Lehmann's bounds on two ¹A₁ levels of He₂H₃⁵⁺ (centred tetrahedron, R = 2.5 bohr)

Two electrons move in the continuum around fixed nuclei: He(2), H(1), H(2) and H(3) form a regular tetrahedron, at a distance R from He(1) at its centre, where R = 2.5. In atomic units Ĥ = h₁ + h₂ + 1/r₁₂, with h = −∇²/2 − 2/r_He(1) − 2/r_He(2) − 1/r_H(1) − 1/r_H(2) − 1/r_H(3). Energies omit the nuclear repulsion, 3·2/2.5 + 4/2.5 + 3·1/4.082 + 3·2/4.082 ≈ 6.205. The point group is C3v, with He(1) at (0, 0, 0.36), He(2) at (0, 0, −2.14) and H(1) at (2.36, 0, 1.19) and the others placed by symmetry. In the sector ¹A₁ (totally symmetric), the levels are E₀ ≤ E₁ ≤ …, with each multiplet counted once. Enclose the lowest few together.

Energy bounds are rounded outwards (lower ones and ρ down, upper ones up), and certified gaps are rounded up. The height above E₀ and its percentage come from the printed bounds.

The states of h below −1.23 are counted by the eigenvalues above 1 of its Birman–Schwinger kernel. Expanding that in 1925 Sturmians, with a bound on the rest, shows that eigenvalue number 23 is at most 0.965, so there are only 22: 9×a₁ + 6×e + a₂. Gaussian orbitals |i⟩ approximate those, and 2×e + 2×a₁ more allow for correlation. Bounds on their residuals prove h ≥ Σ eᵢ|i⟩⟨i| − 1.23(1 − P), where P projects on all 28. These are the main ones used below, with their radius about the centre of charge, their mean inverse distance from each kind of centre (which shows where they sit) and their e:

orbital | √⟨r²⟩ | ⟨1/r_He(1)⟩ | ⟨1/r_He(2)⟩ | ⟨1/r_H(1)⟩ | e
1a₁ | 0.976 | 1.94 | 0.45 | 0.39 | −4.015
2a₁ | 2.18 | 0.51 | 1.93 | 0.26 | −3.537
3a₁ | 2.46 | 0.62 | 0.29 | 0.50 | −2.343
4a₁ | 2.0 | 0.71 | 0.64 | 0.34 | −2.192

Without repulsion a configuration has its bare energy, the sum of its e. A state with an electron outside P is only known to lie above −4.015 − 1.23 = −5.245, a ceiling on every bound from these orbitals. Bazley's projection restores part of the repulsion: by Cauchy–Schwarz, 1/r₁₂ is at least the operator that is (Q r₁₂ Q)⁻¹ on a set Q of configurations and 0 elsewhere, so that replacement lowers every level.

Alone in Q, a configuration is lifted by 1/⟨r₁₂⟩, which is less than its true ⟨1/r₁₂⟩, while the others stay at their bare energies. The lowest few are:

sector | configuration | bare | ⟨r₁₂⟩ | bare + 1/⟨r₁₂⟩ | ⟨1/r₁₂⟩
¹A₁ | (1a₁)² | −4.015 − 4.015 = −8.030 | 1.178 | −7.18 | 1.19
¹A₁ | 1a₁ 2a₁ | −4.015 − 3.537 = −7.552 | 2.329 | −7.12 | 0.559
¹A₁ | (2a₁)² | −3.537 − 3.537 = −7.074 | 1.244 | −6.27 | 1.18
¹A₁ | 1a₁ 3a₁ | −4.015 − 2.343 = −6.358 | 2.326 | −5.93 | 0.587
¹A₁ | 1a₁ 4a₁ | −4.015 − 2.192 = −6.207 | 2.026 | −5.71 | 0.696
¹A₁ | 2a₁ 3a₁ | −3.537 − 2.343 = −5.880 | 3.732 | −5.61 | 0.312
¹A₁ | 2a₁ 4a₁ | −3.537 − 2.192 = −5.729 | 2.299 | −5.29 | 0.631

That projection supplies a ρ ≤ Eₙ. Take the lowest n Ritz functions ψ of K correlated Gaussians, with upper bounds λ and residuals r = (Ĥ − λ)ψ. If their matrix of (Ĥ − x)(Ĥ − ρ) has k negative eigenvalues, then at least k levels lie between x and ρ, so Eₙ₋ₖ > x. That is Lehmann's bound. Even with half its kinetic energy, h is certified to stay above −7.5. So with T the electrons' kinetic energy and any s > 0, Ĥ + c ≥ (T + s)/2 for c = 15 + s/2. Dividing the product by Ĥ + c gives a weighted bound, in which (ρ + c)μ takes the place of ‖r‖² when x is near λ, for a certified μ ≥ 2⟨r|(T + s)⁻¹|r⟩. For comparison, "one by one" estimates the gap from applying that to single functions from the top down, each taking as its ρ the better of the result for the level above and Bazley's bound on it.

¹A₁ has 11·12/2 (a₁⊗a₁) + 8·9/2 (e⊗e) + 1·2/2 (a₂⊗a₂) = 103 configurations. With Q made from the lowest orbitals:

orbitals | size of Q | E₀ ≥ | E₁ ≥ | E₂ ≥
1 | 1 | −7.552 | −7.182 | −7.074
2 | 3 | −7.255 | −6.986 | −6.358
4 | 4 | −7.253 | −6.984 | −6.358
5 | 7 | −7.243 | −6.974 | −6.207
8 | 13 | −7.240 | −6.955 | −6.173
12 | 27 | −7.236 | −6.943 | −6.159
22 | 67 | −7.232 | −6.934 | −6.146
26 | 82 | −7.230 | −6.927 | −6.137
28 | 103 | −7.226 | −6.909 | −6.128

Take n = 2, ρ = −6.128, s = 5 and c = 17.5. In brackets is each Ritz value's gap to its weighted lower bound, with both rounded outwards:

K | λ₀ | λ₁ | seconds
4 | −6.949 (4.712) | −6.627 (2.247) | 0.5
8 | −7.154 (0.875) | −6.770 (1.042) | 1.0
16 | −7.186 (0.267) | −6.808 (0.355) | 2.4
32 | −7.198 (0.058) | −6.817 (0.074) | 7.2
64 | −7.2007 (0.0059) | −6.819 (0.013) | 24
128 | −7.20097 (0.00067) | −6.8200 (0.0015) | 82

At K = 128, the certified gaps compare with the estimates from the matrix's diagonal alone:

level | ‖r‖²/(ρ − λ) | unweighted gap | μ(ρ + c)/(ρ − λ) | weighted gap | one by one
E₀ | 0.333/1.07297 ≈ 0.31 | 0.33 | 6.17×10⁻⁵·11.372/1.07297 ≈ 0.00065 | 0.00067 | 0.0017
E₁ | 0.303/0.6920 ≈ 0.44 | 0.43 | 8.34×10⁻⁵·11.372/0.6920 ≈ 0.0014 | 0.0015 | 0.0014

level | leading configurations (uncertified) | best enclosure | height above E₀
E₀ | 1a₁ 2a₁ 61%, (1a₁)² 35% | [−7.20164, −7.20097] | —
E₁ | (1a₁)² 58%, 1a₁ 2a₁ 34% | [−6.8215, −6.8200] | [0.37947, 0.38164] (±0.29%)